Thermal magnetization of the spin-½ transverse-field Ising ferromagnet on the prismatic pentagonal lattice with two types of bond at T = 6

The infinite prismatic pentagonal lattice has sites A, B and C in each cell (x,y). With a bare letter meaning cell 0, the bonds of type 1 are the translates of A–B, A–B(−1,0), A–C(0,−1) and B–C; those of type 2 are the translates of C–C(1,0). Each site has Pauli matrices X, Y, Z, and H is the sum of −XᵢXⱼ over bonds of type 1, −(1/2) XᵢXⱼ over bonds of type 2 and −(1/2) Zᵢ over sites. Bound ⟨Z₁⟩, where spin 1 is on A, in any equilibrium state at temperature T = 6 that has all of H's symmetries.

Bounds are rounded outwards (lower ones down, upper ones up), unless marked "about". Gaps come from the printed numbers.

In equilibrium no local operator a can lower the free energy, which gives the energy–entropy balance ⟨a†[H,a]⟩/T ≥ ⟨a†a⟩ ln(⟨a†a⟩/⟨aa†⟩). The right side is convex, and so at least its tangent (1 + t)⟨a†a⟩ − c⟨aa†⟩ whenever c ≥ eᵗ.

Number the nearby sites 2 = B, 3 = B(−1,0), 4 = C(0,−1), 5 = A(1,0), 6 = C. Then [H, X₁] = −iY₁ and [H, Z₁] = 2iY₁X₂ + 2iY₁X₃ + 2iY₁X₄, and so on. Symmetry, with complex conjugation, reduces the averages needed below to m₁ = ⟨Z₁⟩, m₂ = ⟨X₁X₂⟩ and m₃ = ⟨X₁X₄⟩. Each inequality is scaled to whole numbers.

For a lower bound:
a = X₁X₂ has ⟨a†a⟩ = 1, ⟨aa†⟩ = 1 and ⟨a†[H,a]⟩ = 2m₁, and with t = 0, c = 1 gives m₁ ≥ 0.
So m₁ ≥ 0.

For an upper bound:
a = X₂ − iY₂ has ⟨a†a⟩ = 2 + 2m₁, ⟨aa†⟩ = 2 − 2m₁ and ⟨a†[H,a]⟩ = 2 + 2m₁ + 4m₂ + 2m₃, and with t = 1/2, c = 5/3 gives 2 − 18m₁ + 2m₂ + m₃ ≥ 0.
As no m exceeds 1 in size, m₁ ≤ 5/18, about 0.278.

Imposing this for every a on k connected sites, at 12 equally spaced t up to ±0.6875, with stationarity and positive density matrices on k + 1 sites, is a semidefinite program. Gaps are relative to the last interval's midpoint, 0.0830.
k | shapes of k sites | unknown averages | m₁ ≥ | m₁ ≤ | gap | time
1 | 2 | 11 | 0.039 | 0.159 | 145% | 0.4 s
2 | 3 | 55 | 0.061 | 0.111 | 60% | 0.4 s
3 | 5 | 405 | 0.070 | 0.096 | 31% | 8 s

At k = 3, the range is [−0.801, 0.802] without the balance inequalities, [0.070, 0.172] with only the negative t, [0.059, 0.096] with only the positive t, and [0.065, 0.099] with four t up to ±0.5625. Leaving out stationarity gives [0.065, 0.100]. At other temperatures, with the t spaced to suit, it is [0.019, 0.022] at T = 24, [0.038, 0.046] at T = 12, [0.114, 0.208] at T = 3 and [0.141, 0.403] at T = 3/2.